Rydberg blockade on a 16-site patch of the Lieb lattice, at detuning Δ = 4

16 atoms sit on a square grid of spacing 1 (dots are empty):
  .  .  .  .  .  1
  .  2  3  4  5  6
  .  7  .  8  .  9
  . 10 11 12  .  .
  . 13  .  .  .  .
 14 15 16  .  .  .
A radius of 1.6 blockades 26 pairs. No such pair may be doubly excited. In units of half the Rabi frequency, H = −Σ σˣᵢ − Δk on the allowed configurations, where k counts excited atoms and Δ = 4. Bound the lowest energy E₀.

Bounds, including those on Hψ/ψ, ⟨k⟩ and the cliques' levels, are rounded outwards (lower ones down, upper ones up). Widths come from the printed bounds.

Keeping the blockade only inside the cliques {1,5,6}, {2,3,7}, {4}, {8,11,12}, {9}, {10}, {13,14,15}, {16} enlarges the space, which can only lower the energy. Each clique is then a superatom whose drive grows as √size, with lowest level −(4 + √(16 + 4×3))/2 > −4.646 and −(4 + √(16 + 4×1))/2 > −4.237, so E₀ ≥ −4×4.646 − 4×4.237 = −35.532.

Off-diagonal elements are ≤ 0, so E₀ ≥ min Hψ/ψ for any ψ > 0 (Barta). The N(k) configurations with k excitations leave at most F(k) atoms free to be excited. Take ψ = 2.2ᵏ. Then Hψ/ψ (last column) is lowest for an excited set that leaves the most free:
k | N | such a set | its free atoms | F | −k/2.2 − 4k − 2.2F ≥
0 | 1 | {} | {1…16} | 16 | −35.2
1 | 16 | {1} | {2,3,4,7…16} | 13 | −33.06
2 | 94 | {1,9} | {2,3,4,7,8,10…16} | 12 | −35.31
3 | 256 | {1,2,9} | {4,8,10…16} | 9 | −33.17
4 | 341 | {1,9,14,16} | {2,3,4,7,8,10,11,12} | 8 | −35.42
5 | 226 | {1,2,4,9,12} | {10,13,14,15,16} | 5 | −33.28
6 | 79 | {1,2,4,9,10,12} | {14,15,16} | 3 | −33.33
7 | 14 | {1,2,4,9,10,12,14} | {16} | 1 | −33.39
8 | 1 | {1,2,4,9,10,12,14,16} | {} | 0 | −35.64
So this ψ gives E₀ ≥ −35.64. From above, ψ = 7ᵏ weights the rows by N×49ᵏ, mostly k = 6 (2.5%), k = 7 (21.6%) and k = 8 (75.7%). The unrounded weights give ⟨k⟩ ≥ 7.729, so E₀ ≤ −(4 + 2/7)⟨k⟩ ≤ −33.12.

Now let ψ be any function of k. Barta gives E₀ ≥ −34.26 if every ratio r(k) = ψ(k+1)/ψ(k) has F(k)r(k) ≤ 34.26 − 4k − k/r(k−1). Rounding each down:
  r(0) = 34.26/16 → 2.141
  r(1) = (34.26 − 4 − 1/2.141)/13 → 2.291
  r(2) = (34.26 − 8 − 2/2.291)/12 → 2.115
  r(3) = (34.26 − 12 − 3/2.115)/9 → 2.315
  r(4) = (34.26 − 16 − 4/2.315)/8 → 2.066
  r(5) = (34.26 − 20 − 5/2.066)/5 → 2.367
  r(6) = (34.26 − 24 − 6/2.367)/3 → 2.575
  r(7) = (34.26 − 28 − 7/2.575)/1 → 3.541
and finally 34.26 − 32 − 8/3.541 ≈ 0.00075 ≥ 0. This is a tridiagonal eigenproblem with squared off-diagonals (k+1)F(k) = 16, 26, 36, 36, 40, 30, 21, 8. Rayleigh's upper bound replaces F(k) by its mean (k+1)N(k+1)/N(k), giving 16, 2²×94/16 ≈ 23.5, 3²×256/94 ≈ 24.5, 4²×341/256 ≈ 21.3, 5²×226/341 ≈ 16.6, 6²×79/226 ≈ 12.6, 7²×14/79 ≈ 8.68, 8²×1/14 ≈ 4.57.

Or each excited atom brings its own factor:
atoms | neighbours | factor | true occupation ≈
1, 9, 14, 16 | 1: {5,6} | 4.03 | 0.95
2 | 2: {3,7} | 4.03 | 0.95
12 | 12: {8,11} | 4.03 | 0.95
4, 10 | 4: {3,5,8} | 4.03 | 0.95
6, 15 | 6: {1,5,9} | 0.22 | 0.0001
3, 7 | 3: {2,4,7,8} | 0.22 | 0.0001
5, 13 | 5: {1,4,6,8,9} | 0.22 | <0.0001
8, 11 | 8: {3,4,5,11,12} | 0.22 | 0.0001
Of the 1028 configurations, none is worse than the first of these three:
  {6,7,8,15} excited, none free: −16 − 4/0.22 ≥ −34.182
  {6,7,8,13} excited, none free: −16 − 4/0.22 ≥ −34.182
  {6,7,8} excited, {13,14,15,16} free: −12 − 3/0.22 − 2×0.22 − 2×4.03 ≥ −34.137
So E₀ ≥ −34.182, against −35.64 with one factor.

Barta's and Rayleigh's bounds, each optimized separately, with parameters counted after symmetry and widths relative to the 1.892436 that driving provably gains below −32:
  ψ(k), from the two tridiagonal eigenvalues (8 parameters): [−34.2593, −33.1276], 60%
  a factor per excited atom (8 parameters): [−33.9871, −33.8923], 5.0%
  × a function of k (15 parameters, 0.1 s): [−33.9060, −33.8923], 0.72%
  × a factor per free atom (20 parameters, 0.2 s): [−33.89271, −33.89243], 0.015%
  × pair factors at distance 2 in the blockade graph (32 parameters, 0.6 s): [−33.892486, −33.892436], 0.0026%
  eigenvector (all 1028 configurations): [−33.892437, −33.892436]

Eigenvectors also give E₀ ≥ −32.0052 at Δ = 3.75 and −35.7913 at 4.25. By concavity in Δ, the ground state's ⟨k⟩ lies between 4(33.892436 − 32.0052) = 7.548944 and 4(35.7913 − 33.892436) = 7.595456. So a measurement finds the one maximum independent set with probability ≥ ⟨k⟩ − 7 ≥ 0.548944 (numerically 0.65).